Ising model on the cation lattice of the Th₃P₄ structure type: how to share the energy among clusters

The infinite cation lattice of the Th₃P₄ structure type has sites (1,0,−2), (−2,1,0), (2,3,0), (0,−2,1), (3,0,2), (0,2,3), repeated with periods (4,4,4), (4,−4,4) and (−4,4,4), with metric R² = x² + y² + z². Each site has a spin σ = ±1, and H = Σ J σᵢσⱼ − Σ h σᵢ, counting each pair once, with couplings labelled by symmetry class.

class | R² | example | pairs per site
1 | 14 | (−2,1,0) to (0,−2,1) | 4
2 | 20 | (−2,1,0) to (2,3,0) | 2

Bound the ground-state energy per site, E₀, for (J₁, J₂, h) = (4, 4, 17), (3, 2, 25) and (2, 1, 4).

With spatial averages M = ⟨σ⟩ and C = ⟨σᵢσⱼ⟩, the energy per site is E = 4J₁C₁ + 2J₂C₂ − hM. If a cluster's energy ε averages to E over its symmetry images, then E₀ ≥ min ε. Equal shares divide each coefficient by the number of such terms in the cluster. Optimized shares, from a linear program, move weight between terms that are congruent under the lattice's symmetries. Consistent marginals also allow differences of congruent products that are not in H, which average to zero too. Every bound is checked exactly on all states. The clusters need not be nested, and a site's letter also stands for its value.

sites | cluster | terms in M, C₁, C₂ | states up to symmetry
4 | a (1,0,−2), b (−1,4,−2), c (−2,1,0), d (2,3,0) | 4, 4, 2 | 6
6 | a (1,0,−2), b (−2,1,0), c (2,3,0), d (0,−2,1), e (3,0,2), f (0,2,3) | 6, 9, 3 | 24
7 | a (1,0,−2), b (4,−2,−1), c (−2,1,0), d (6,1,0), e (2,3,0), f (0,−2,1), g (3,0,2) | 7, 10, 4 | 72
9 | a (1,0,−2), b (−1,4,−2), c (4,−2,−1), d (−2,1,0), e (2,3,0), f (0,−2,1), g (3,0,2), k (0,2,3), l (−2,−1,4) | 9, 15, 6 | 176
10 | a (2,−3,−4), b (1,0,−2), c (4,−2,−1), d (2,−5,0), e (−2,1,0), f (6,1,0), g (2,3,0), k (0,−2,1), l (3,0,2), m (2,−3,4) | 10, 16, 6 | 276

The 4-site cluster can be checked by hand. The table below lists its states up to symmetry, with their sums of the terms in M, C₁, C₂, and their energies.
For (4, 4, 17), equal shares for (M, C₁, C₂) are (−17/4, 4, 4), which gives ε₁ ≥ −17/2.
For (3, 2, 25), equal shares are (−25/4, 3, 2), which gives ε₂ ≥ −25/2.
For (2, 1, 4), equal shares are (−1, 2, 1), which gives ε₃ ≥ −6.

abcd | sums of its terms | 4ε₁ | 4ε₂ | ε₃
++++ | 4, 4, 2 | 28 | −36 | 6
+++− | 2, 0, 0 | −34 | −50 | −2
++−− | 0, −4, 2 | −32 | −32 | −6
+−+− | 0, 0, −2 | −32 | −16 | −2
+−−− | −2, 0, 0 | 34 | 50 | 2
−−−− | −4, 4, 2 | 164 | 164 | 14

For (4, 4, 17), take σ = −1 only at (2,−3,−4), (−4,2,−3), (6,1,0), (2,3,0), (0,−2,1), (−5,0,2), (−3,4,2), (2,5,4), (1,0,6), with periods (8,0,−8), (0,8,−8), (4,4,12) (30-site cell). Its moments (M, C₁, C₂) are (2/5, −1/10, 0), so E₀ ≤ −42/5. The table gives a lowest state of each cluster under equal shares, and its lower bounds. Gaps, in brackets, are relative to the ordering energy (a uniformly random configuration’s energy minus this one’s), 42/5. An entry “same” repeats the bound to its left.

sites | lowest state | equal | optimized | marginals
4 | +++− | −17/2 (1.2%) | same | same
6 | ++−−++ | −41/3 (63%) | same | same
7 | +−−+++− | −449/35 (53%) | −17/2 (1.2%) | same
9 | +++−+−−++ | −181/15 (44%) | −17/2 (1.2%) | −76/9 (0.53%)
10 | ++−−−+++−+ | −191/15 (52%) | −17/2 (1.2%) | same

So −76/9 ≤ E₀ ≤ −42/5. On 7 sites equal shares pick +−−+++−, which, averaged over the cluster's symmetries, gives ⟨af⟩ = 1 but ⟨ab⟩ = −1, although these are congruent. On 9 sites optimized shares still allow ++++−−+++ (1/2), ++−+−+++− (1/4) and ++−−+++++ (1/4), which give ⟨adk⟩ = 1/6 but ⟨bek⟩ = −1/6.

For (3, 2, 25), take σ = −1 only at (3,0,−6), (−1,4,−2), (6,1,0), (0,−2,1), (−5,0,2), (0,2,3), (4,−2,7), (2,3,8), with periods (8,8,0), (8,−8,0), (4,4,12) (36-site cell). Its moments are (5/9, 1/9, 1/6), so E₀ ≤ −107/9. Gaps, in brackets, are relative to the ordering energy, 107/9.

sites | lowest state | equal | optimized | marginals
4 | +++− | −25/2 (5.1%) | same | same
6 | ++−−++ | −41/3 (15%) | same | same
7 | −+++++− | −487/35 (17%) | −25/2 (5.1%) | same
9 | ++++−−+++ | −661/45 (24%) | −25/2 (5.1%) | −109/9 (1.9%)
10 | ++−+++−−++ | −44/3 (23%) | −25/2 (5.1%) | same

So −109/9 ≤ E₀ ≤ −107/9. On 7 sites equal shares pick −+++++−, which gives ⟨b⟩ = 1 but ⟨a⟩ = −1.

For (2, 1, 4), take σ = −1 only at (1,0,−2), (6,1,0), (2,3,0), (0,−2,1), (0,6,1), (−5,0,2), (−3,4,2), (2,−3,4), (−2,−1,4), (4,2,5), (−1,4,6), with periods (8,8,0), (8,0,8), (0,8,8) (24-site cell). Its moments are (1/12, −1/3, −1/6), so E₀ ≤ −10/3. Gaps, in brackets, are relative to the ordering energy, 10/3. Consistent marginals gain nothing over optimized shares on these clusters.

sites | lowest state | equal | optimized
4 | ++−− | −6 (80%) | same
6 | ++−−++ | −14/3 (40%) | same
7 | +−++−−+ | −188/35 (61%) | −10/3
9 | ++−−−−+++ | −206/45 (37%) | −10/3
10 | ++−+++−−++ | −74/15 (48%) | −10/3

So E₀ = −10/3.

The linear programs for the two largest clusters took 0.07 s on 9 sites and 0.1 s on 10 sites.